A moment hierarchy for spins 1 on a rhombicosidodecahedron

All 60 sites have spin s = 1. H = Σ J Sᵢ·Sⱼ over 120 bonds:
J = 1 on the path 1–2–…–60, 1–3, 1–48, 1–60, 2–5, 2–46, 3–59, 4–6, 4–18, 5–8, 6–17, 7–9, 7–11, 8–45, 9–44, 10–12, 10–38, 11–14, 12–37, 13–15, 13–35, 14–17, 15–34, 16–18, 16–20, 19–21, 19–59, 20–23, 21–58, 22–24, 22–26, 23–34, 24–33, 25–27, 25–29, 26–57, 27–55, 28–30, 28–53, 29–32, 30–52, 31–36, 31–39, 32–36, 33–35, 37–39, 38–41, 40–42, 40–52, 41–44, 42–51, 43–45, 43–47, 46–48, 47–50, 49–54, 49–56, 50–54, 51–53, 55–57, 56–60, 58–60
It has 4.2×10²⁸ states and 120 site symmetries. Enclose its ground-state energy E₀.

Bounds are rounded outwards (lower ones down, upper ones up), and μ is rounded up. Gaps and percentages come from the printed bounds.

Luttinger–Tisza. The matrix J has det(x − J) = x⁶(x + 1)⁴(x − 1)⁴(x − 4)(x² − 5)⁴(x² + 3x + 1)⁸(x² − 5x + 5)³(x³ − x² − 7x + 4)⁵. Its lowest eigenvalue is about −2.6180 (8-fold), so J + μ ⪰ 0 for μ = 2.619. Then H + ½Σ μSᵢ² is a sum of squares, and E₀ ≥ −½Σ μ s(s+1) = −½(60×2.619×2) ≥ −157.14. With s² instead, unentangled states have ⟨H⟩ ≥ −78.57.

Or split H into solvable pieces and their symmetry images, and add up the minima. S(A) sums the spins on the sites A:
  0.5 S₁·S(2,3,48,60) ≥ −0.5×1×(4 + 1) = −2.5 [60 images]
Pairs in several pieces get their full J: 2×0.5 = 1 on 1–2, 1–48 (and pairs equivalent by symmetry). So E₀ ≥ −60×2.5 = −150. Luttinger–Tisza's optimum would make 0.5 S₁·S(2,3,48,60) ≈ −2.62, below its minimum.

Singlets on 1–48, 2–46, 3–4, 5–6, 7–9, 8–45, 10–38, 11–12, 13–35, 14–17, 15–34, 16–18, 19–59, 20–23, 21–58, 22–24, 25–29, 26–57, 27–55, 28–30, 31–39, 32–33, 36–37, 40–52, 41–44, 42–51, 43–47, 49–50, 53–54, 56–60 give E₀ ≤ −30×2 = −60.

Matrix-product states of spin 0 keeping 10, 30, 100 and 300 multiplets (460 s) certify E₀ ≤ −90.24, −94.31, −98.14 and −100.32. From below, minimize ⟨H⟩ over moments that obey ⟨O†O⟩ ≥ 0 for O in a growing span of operators, and two commutator conditions that any ground state meets. Quadratics are Sᵢ·Sⱼ, Sᵢ×Sⱼ and the symmetric traceless tensors SᵢᵃSⱼᵇ (also with i = j). Gaps are relative to the best trial energy, −100.32:
  the identity and the 60 spins, which is Luttinger–Tisza with the best μ (23 moments, <0.1 s): E₀ ≥ −157.09, gap 57%
  + quadratics on the 120 bonds (330 moments, 0.8 s): E₀ ≥ −112.40, gap 12%
  + quadratics on 360 pairs within distance 2 (1814 moments, 26 s): E₀ ≥ −111.49, gap 11%
  + ⟨[H, Sᵢ·Sⱼ×Sₖ]⟩ = 0 on connected sites (1814 moments, 22 s): no gain at this precision
  + ⟨[O†, [H, O]]⟩ ≥ 0 on bonds (1814 moments, 24 s): E₀ ≥ −111.36, gap 11%
So −1.856 ≤ E₀/60 ≤ −1.672. Entanglement gains at least −78.57 + 100.32 = 21.75, and the enclosure's width, 11.04, is 51% of that.

The quadratics gain 45.6 in reaching −111.49. That bound falls to −115.79 (9% of the gain lost) without Sᵢ·Sⱼ, falls to −140.04 (63% of the gain lost) without Sᵢ×Sⱼ and barely changes without the tensors.

Uncertified mean ⟨Sᵢ·Sⱼ⟩ in the last relaxation (trial state in brackets), for 810 of the 1770 pairs:
  distance 1: −0.707 (−0.630) on 60 pairs like 1–2, −1.149 (−1.042) on 60 pairs like 1–48
  distance 2: 0.300 (0.190) on 120 pairs like 1–4, 0.499 (0.436) on 60 pairs like 1–46, 0.314 (0.251) on 60 pairs like 1–49
  distance 3: −0.507 (−0.202) on 30 pairs like 1–6, −0.041 (−0.008) on 120 pairs like 1–8
  distance 4: 0.370 (0.126) on 120 pairs like 1–7
  distance 5: 0.147 (0.056) on 120 pairs like 1–10
  distance 6: −0.014 (−0.009) on 60 pairs like 1–12
The pieces' gap of 50% arises as the trial state's unrounded correlations give 0.5 S₁·S(2,3,48,60) ≈ −1.67 against −2.5.

With ⟨H⟩ at most the trial energy, quadratics and commutators certify that in any ground state ⟨Sᵢ·Sⱼ⟩, averaged over the 60 pairs like 1–2, is in [−0.852, −0.393], out of [−2, 1]. Likewise S(S+1) ≤ 220.3, so the total spin is at most 14.